Barta bounds for the 1sσ level of ClC²²⁺ at R = 0.3

An electron in ℝ³ has H = −½Δ − 17/r_A − 6/r_B in atomic units, with A and B fixed 0.3 apart. With ξ = (r_A+r_B)/0.3 and η = (r_B−r_A)/0.3, 1sσ is f(ξ)g(η), where f has no node and g has no node. We enclose its energy E without any integral.

Bounds are rounded outwards (lower ones down, upper ones up). Gaps come from the printed bounds.

The atomic ψ = exp(−17r_A) has Hψ/ψ = −289/2 − 6/r_B, which has no floor. With both cusps, exp(−17r_A − 6r_B) has Hψ/ψ = −325/2 − 102cos θ, where AB subtends θ at the electron, so −529/2 ≤ E ≤ −121/2.

For E = −(200/9)p², 2r_Ar_B(H−E) acts on fg as the sum of
X = −(ξ²−1)∂² − 2ξ∂ + p²(ξ²−1) − 6.9ξ and Y = −(1−η²)∂² + 2η∂ + p²(1−η²) − 3.3η.
X's lowest eigenvalue α and Y's lowest β grow with p and cancel at 1sσ, so α + β ≥ 0 at some p proves E ≥ −(200/9)p². By Barta's inequality they lie within the ranges of Xf/f and Yg/g for positive trial functions.

From below, take p = 2.735, t = (ξ−1)/(ξ+1) in [0,1), and f = (ξ+1)^(0.27) e^(−2.735ξ)h(t). Then Xf/f has the term (5.47×1.27 − 6.9)ξ ≥ 0.0469, and the rest is −1.7469 − 0.0729t − [t(1−t)²h″ + (1 − 12.4t + 0.46t²)h′]/h. Put h = exp(∫v dt) with v = 0.01. That makes the rest
−1.7569 + 0.051t − 0.0044t² − 0.0001t³,
which runs from −1.7569 at t = 0 to −1.7104 at 1. Adding the ξ term's 0.0469, α ≥ −1.710.
Put g = exp(∫v dη) with v = 2.04 + 0.86η − 0.39η². Then Yg/g = 7.4802 − 3.3η − 7.4802η² − (1−η²)(5.0216 + 2.7288η − 0.8516η² − 0.6708η³ + 0.1521η⁴) + 2η(2.04 + 0.86η − 0.39η²)
= 2.4586 − 1.9488η + 0.1130η² + 2.6196η³ − 1.0037η⁴ − 0.6708η⁵ + 0.1521η⁶,
whose turning and end values are 1.7200 at η = −1, 3.0960 at −0.48, 1.7123 at 0.68, 1.7323 at 0.91 and 1.7200 at 1. So β ≥ 1.712, α + β ≥ 0.002, and E ≥ −(200/9)(2.735)² ≥ −166.3. Here and below, coefficients are shown rounded, but each step and value uses the exact ones.

From above, take p = 2.72, and f = (ξ+1)^(0.268) e^(−2.72ξ)h(t). Then Xf/f has the term (5.44×1.268 − 6.9)ξ ≤ −0.00208, and the rest is −1.7259 − 0.0718t − [t(1−t)²h″ + (1 − 12.344t + 0.464t²)h′]/h. Put h = exp(∫v dt) with v = 0.006. That makes the rest
−1.7319 + 0.0022t − 0.0027t² − (4×10⁻⁵)t³,
whose turning and end values are −1.7319 at t = 0, −1.7315 at 0.40 and −1.7325 at 1. Adding the ξ term's −0.00208, α ≤ −1.733.
Put g = exp(∫v dη) with v = 2.337 + 0.254η − 0.077η². Then Yg/g = 7.3984 − 3.3η − 7.3984η² − (1−η²)(5.7156 + 1.0332η − 0.2954η² − 0.0391η³ + 0.0059η⁴) + 2η(2.337 + 0.254η − 0.077η²)
= 1.6828 + 0.3408η − 0.8794η² + 0.9183η³ − 0.3013η⁴ − 0.0391η⁵ + 0.0059η⁶,
whose turning and end values are −0.7120 at η = −1, 1.7292 at 0.38, 1.7271 at 0.65, 1.7290 at 0.92 and 1.7280 at 1. So β ≤ 1.730, α + β ≤ −0.003, and E ≤ −(200/9)(2.72)² ≤ −164.40.

At p = 2.735, α's floor −1.710 becomes −1.78 without the coefficient 0.01. At p = 2.735, β's floor 1.712 becomes −2.36 without the coefficient 2.04, 0.00 without the coefficient 0.86 and 0.94 without the coefficient −0.39. Without (ξ+1)^(0.27), Xf/f would fall like −1.43ξ and give no bound.

Tuning p and the polynomials in the two exponents, of the listed degrees in t and η, gives these bounds on E. It starts from a fit to the finite-difference results below. The slack is how far the floors lie under α and β at the true p.
degrees | lower | upper | gap/(−E) | slack under α, β | time
0, 0 | −555 | −73 | 293% | 0.07, 5 | 3 ms
0, 1 | −265 | −163 | 62% | 0.07, 2 | 20 ms
1, 2 | −171.6 | −164.3 | 4.4% | 0.0002, 0.2 | 50 ms
1, 3 | −165.8 | −164.5 | 0.79% | 0.0002, 0.04 | 60 ms
2, 4 | −164.82 | −164.61 | 0.13% | 1×10⁻⁶, 0.006 | 70 ms
3, 6 | −164.6533 | −164.6439 | 0.0057% | <10⁻⁶, 0.0002 | 90 ms
4, 8 | −164.6506 | −164.6462 | 0.0027% | <10⁻⁶, 0.0001 | 0.2 s

Finite differences, uncertified, give E ≈ −164.648 and α = −β ≈ −1.729. At degree 3, the best Yg/g touches its floor at −1.00 (weight 0.02), 0.67 (weight 0.58) and 1.00 (weight 0.40), the weights being the Lagrange multipliers of the search for the highest floor. As a distribution these have ⟨η⟩ = 0.77 and ⟨η²⟩ = 0.68, against the true 0.80 and 0.68.